The lowest band of a two-dimensional electron in a reversing magnetic field

H = −∂²/∂x² + (−i∂/∂y − A(x))² + V(x) acts in the continuum plane. The field B = A′ is −2 for x < 0, −1 for 0 < x < 1, 0 for 1 < x < 2.5 and 1 for x > 2.5, and A(0) = 0. V is −0.5 for 0 < x < 1, and otherwise 0. Enclose E, the bottom of the spectrum.

Bounds are rounded outwards (lower ones down, upper ones up), and the least values of G and the parabolas' minima are rounded down. Gaps come from the printed numbers.

Here A = −2x, −x, −1 and x − 3.5 in turn. For ψ = e^(iky)f(x), the potential for f is (A − k)² + V, with lowest level E(k). The commutator of the two velocities gives H ≥ −B + V ≥ −1. Keeping some kinetic energy, H ≥ −0.9975∂²/∂x² − 0.05B + V, a potential with steps 0.1, −0.45, 0 and −0.05 whose spectrum starts above −0.051.

From above, take f = 4 + 3x − x² on −1 < x < 4, and 0 elsewhere.
x | ∫f² | ∫f′² | ∫Af² | ∫A²f²
−1 to 0 | 181/30 | 49/3 | 97/30 | 284/105
0 to 1 | 811/30 | 13/3 | −913/60 | 1121/105
1 to 2.5 | 4329/80 | 3/2 | −4329/80 | 4329/80
2.5 to 4 | 1359/80 | 39/2 | −6309/640 | 8199/1120
The best k is ⟨A⟩ ≈ −0.7292, with energy 0.4000 + 0.7182 − 0.5317 − 0.1298 (the last from V), so E ≤ 0.457.

At k = −0.7, for any continuous F, expanding ∫(f′ + Ff)² ≥ 0 bounds E(k) by the least of G = F′ − F² + (A + 0.7)² + V.
x | F | G | least
below 0 | −1.24 + 1.6x | 0.5524 + 1.168x + 1.44x² | 0.315
0 to 0.25 | −1.24 + 1.84x | 0.2924 + 3.1632x − 2.3856x² | 0.292
0.25 to 0.5 | −1.08 + 1.2x | 0.0236 + 1.192x − 0.44x² | 0.294
0.5 to 0.75 | −0.96 + 0.96x | 0.0284 + 0.4432x + 0.0784x² | 0.269
0.75 to 1 | −0.87 + 0.84x | 0.0731 + 0.0616x + 0.2944x² | 0.284
1 to 1.25 | −0.23 + 0.2x | 0.2371 + 0.092x − 0.04x² | 0.289
1.25 to 1.5 | −0.23 + 0.2x | 0.2371 + 0.092x − 0.04x² | 0.285
1.5 to 1.75 | −0.23 + 0.2x | 0.2371 + 0.092x − 0.04x² | 0.275
1.75 to 2 | −0.23 + 0.2x | 0.2371 + 0.092x − 0.04x² | 0.261
2 to 2.25 | −0.31 + 0.24x | 0.2339 + 0.1488x − 0.0576x² | 0.277
2.25 to 2.5 | −0.4 + 0.28x | 0.21 + 0.224x − 0.0784x² | 0.280
2.5 to 2.75 | −0.8 + 0.44x | 7.64 − 4.896x + 0.8064x² | 0.274
2.75 to 3 | −1.02 + 0.52x | 7.3196 − 4.5392x + 0.7296x² | 0.268
3 to 3.25 | −1.14 + 0.56x | 7.1004 − 4.3232x + 0.6864x² | 0.293
3.25 to 3.5 | −1.01 + 0.52x | 7.3399 − 4.5496x + 0.7296x² | 0.260
above 3.5 | −2.34 + 0.9x | 3.2644 − 1.388x + 0.19x² | 0.729
So E(−0.7) ≥ 0.260, against an uncertified estimate of 0.344.

Outside −5 ≤ k ≤ 4, |A − k| ≥ 4 for 0 ≤ x ≤ 2.5. Any zero of A − k then has 2.5 magnetic lengths of uniform field on each side. Cut out with Neumann ends, that oscillator starts above 0.98|B|, and the potential is higher everywhere else, so E(k) ≥ 0.98. In between, E(k) − k² is a minimum of functions linear in k, so it's concave and lies above its chords. Fine step potentials bound E(k) at each node:
k | E(k) ≥ | parabola below E back to the last node (rounded) | its minimum
−5 | 17.133 | – | –
−1 | 0.393 | k² + 1.8150k + 1.2080 | 0.393 at −1
−0.7 | 0.343 | k² + 1.5333k + 0.9263 | 0.338 at −0.77
−0.6 | 0.358 | k² + 1.4500k + 0.8680 | 0.343 at −0.7
0 | 0.699 | k² + 1.1683k + 0.6990 | 0.357 at −0.58
0.9 | 0.995 | k² − 0.5711k + 0.6990 | 0.617 at 0.29
2 | 0.999 | k² − 2.8964k + 2.7917 | 0.694 at 1.45
3 | 0.999 | k² − 5.0000k + 6.9990 | 0.749 at 2.50
4 | 0.999 | k² − 7.0000k + 12.9990 | 0.749 at 3.50
The weakest stretch, −1 to −0.7, gives E ≥ 0.338.

Finite elements at k = −0.748 give E ≤ 0.342207. Adding nodes where the bound is weakest, with each E(k) bounded to five places:
nodes | weakest k | lower | gap/max abs(B) | seconds
2 | 0.40 | −12 | 6.2 | 1
4 | 0.92 | −0.16 | 0.25 | 2
7 | −0.65 | 0.272 | 0.035 | 2
11 | −0.75 | 0.342135 | 3.6e-5 | 4
With 11 nodes, the parabolas stay above the unrounded upper bound outside [−0.77, −0.74], so any minimizing k lies there.

At k = −0.748, ⟨x⟩ ≈ 1.62, ⟨(A − k)²⟩ ≈ 0.162 and E″ ≈ 1.6, and the regions hold 0.0314, 0.2546, 0.5238 and 0.1902 of the state (uncertified). The band dips at least 0.657 below the bulk Landau level 1.